Sobolev-type inequalities for a quartic potential on the line

(a) A particle on the line has H = −d²/dx² + V with V = 9x⁴ + 2|x|³ + 2|x| (ħ²/2m = 1). E₀ is its lowest energy. Bound E₀ from below by integrals over the classically allowed region.
(b) E₀ is its lowest energy among odd states. The rest is as in (a).

Bounds are rounded outwards (lower ones down, upper ones up), and integrals are rounded up. Gaps and percentages come from the rounded numbers as printed.

(a) The ground state has no node, so work among even states. By symmetry all formulas are written for x > 0.

On the line, a well −v binds with energy at most κ², where κ^(2p − 1) = Cₚ∫vᵖ, C₁ = 1/2, C₂ = 3/16 and C₃ = 5/36 (Keller's sharp form of Sobolev's inequality). V increases, so with μ = V(R) it is at least μ − v, where v = μ − V on |x| < R and 0 elsewhere.

With x = Rs, μ − V = a(1 − s⁴) + b(1 − s³) + k(1 − s), where a = 9R⁴, b = 2R³ and k = 2R. With Iₚ = ∫vᵖ over (0, R), E₀ ≥ μ − (2CₚIₚ)^(2/(2p − 1)).

I₁ = R(4a/5 + 3b/4 + k/2) = 36R⁵/5 + 3R⁴/2 + R². At R = 0.5, with each term rounded up, that is at most 0.225 + 0.0938 + 0.25 = 0.5688, so E₀ ≥ 9·0.5⁴ + 2·0.5³ + 2·0.5 − (0.5688)² > 1.488.

I₂ = R(32a²/45 + 27ab/20 + 14ak/15 + 9b²/14 + 9bk/10 + k²/3) = 288R⁹/5 + 243R⁸/10 + 18R⁷/7 + 84R⁶/5 + 18R⁵/5 + 4R³/3. At R = 0.8, with each term rounded up, that is at most 7.74 + 4.08 + 0.54 + 4.41 + 1.18 + 0.69 = 18.64, so E₀ ≥ 9·0.8⁴ + 2·0.8³ + 2·0.8 − ((3/8)·18.64)^(2/3) > 2.654.

I₃ = R(128a³/195 + 113a²b/60 + 4a²k/3 + 2781ab²/1540 + 31abk/12 + 34ak²/35 + 81b³/140 + 351b²k/280 + 19bk²/20 + k³/4) = 31104R¹³/65 + 3051R¹²/10 + 25029R¹¹/385 + 7722R¹⁰/35 + 93R⁹ + 351R⁸/35 + 1224R⁷/35 + 38R⁶/5 + 2R⁴. At R = 0.9, with each term rounded up, that is at most 121.7 + 86.2 + 20.5 + 77 + 36.1 + 4.4 + 16.8 + 4.1 + 1.4 = 368.2, so E₀ ≥ 9·0.9⁴ + 2·0.9³ + 2·0.9 − ((5/18)·368.2)^(2/5) > 2.796.

Upper bound. The mean energy of any trial state is at least E₀. The state ψ = e^(−a²x²/2) has ⟨xⁿ⁺²⟩/⟨xⁿ⟩ = (n + 1)/(2a²) and ⟨x⟩ = 1/(√π·a), and kinetic energy a²/2. So ⟨H⟩ = a²/2 + 27/(4a⁴) + 2/(√π·a³) + 2/(√π·a), which has a minimum near a = 1.85, and a = 9/5 gives E₀ ≤ 81/50 + 625/972 + 250/(729√π) + 10/(9√π) < 3.084.

So 2.796 ≤ E₀ ≤ 3.084, a gap of 9.4% of the zero-point energy. Numerically (uncertified) E₀ ≈ 3.0526. On the same scale the lower bounds 1.488, 2.654 and 2.796 miss it by 51%, 13% and 8.4%, and the upper by 1.0%.

(b) Writing ψ = xf(|x|) makes f a radial function in 3 dimensions, with ∇²f = f″ + 2f′/x and weight x². Below, x stands for |x|.

In the variable ln x, H ≥ μ says that the well x²(μ − V) binds with κ ≤ 1/2. V increases, so for μ = V(R) it is enough that Cₚ∫x^(2p − 1)(μ − V)ᵖ dx over (0, R) is at most (1/2)^(2p − 1).

With x = Rs, μ − V = a(1 − s⁴) + b(1 − s³) + k(1 − s), where a = 9R⁴, b = 2R³ and k = 2R. Let Iₚ = ∫x^(2p − 1)(μ − V)ᵖ over (0, R).

I₁ = R²(a/3 + 3b/10 + k/6) = 3R⁶ + 3R⁵/5 + R³/3. At R = 0.77, with each term rounded up, that is at most 0.6253 + 0.1625 + 0.1522 = 0.94, within the allowed 1, so E₀ ≥ 9·0.77⁴ + 2·0.77³ + 2·0.77 > 5.616.

I₂ = R⁴(a²/12 + 45ab/308 + 13ak/180 + 9b²/140 + 9bk/140 + k²/60) = 27R¹²/4 + 405R¹¹/154 + 9R¹⁰/35 + 13R⁹/10 + 9R⁸/35 + R⁶/15. At R = 0.75, with each term rounded up, that is at most 0.2139 + 0.1111 + 0.0145 + 0.0977 + 0.0258 + 0.0119 = 0.4749, within the allowed 2/3, so E₀ ≥ 9·0.75⁴ + 2·0.75³ + 2·0.75 = 1329/256 > 5.191.

I₃ = R⁶(8a³/315 + 1532a²b/23205 + 12a²k/385 + 179ab²/3120 + 164abk/3003 + 41ak²/3080 + b³/60 + 131b²k/5460 + 109bk²/9240 + k³/504) = 648R¹⁸/35 + 82728R¹⁷/7735 + 537R¹⁶/260 + 5986R¹⁵/1155 + 1968R¹⁴/1001 + 262R¹³/1365 + 369R¹²/770 + 109R¹¹/1155 + R⁹/63. At R = 0.7, with each term rounded up, that is at most 0.0302 + 0.0249 + 0.0069 + 0.0247 + 0.0134 + 0.0019 + 0.0067 + 0.0019 + 0.0007 = 0.1113, within the allowed 9/40, so E₀ ≥ 9·0.7⁴ + 2·0.7³ + 2·0.7 = 42469/10000 > 4.246.

Upper bound. The state f = e^(−a²x²/2) has ⟨xⁿ⁺²⟩/⟨xⁿ⟩ = (n + 3)/(2a²) and ⟨x⟩ = 2/(√π·a), and kinetic energy 3a²/2. So ⟨H⟩ = 3a²/2 + 135/(4a⁴) + 8/(√π·a³) + 4/(√π·a), which has a minimum near a = 1.98, and a = 2 gives E₀ ≤ 6 + 135/64 + 1/√π + 2/√π = 519/64 + 3/√π < 9.802.

So 5.616 ≤ E₀ ≤ 9.802, a gap of 43% of the height above the bottom of the well. Numerically (uncertified) E₀ ≈ 9.7288. On the same scale the lower bounds 5.616, 5.191 and 4.246 miss it by 42%, 47% and 56%, and the upper by 0.75%.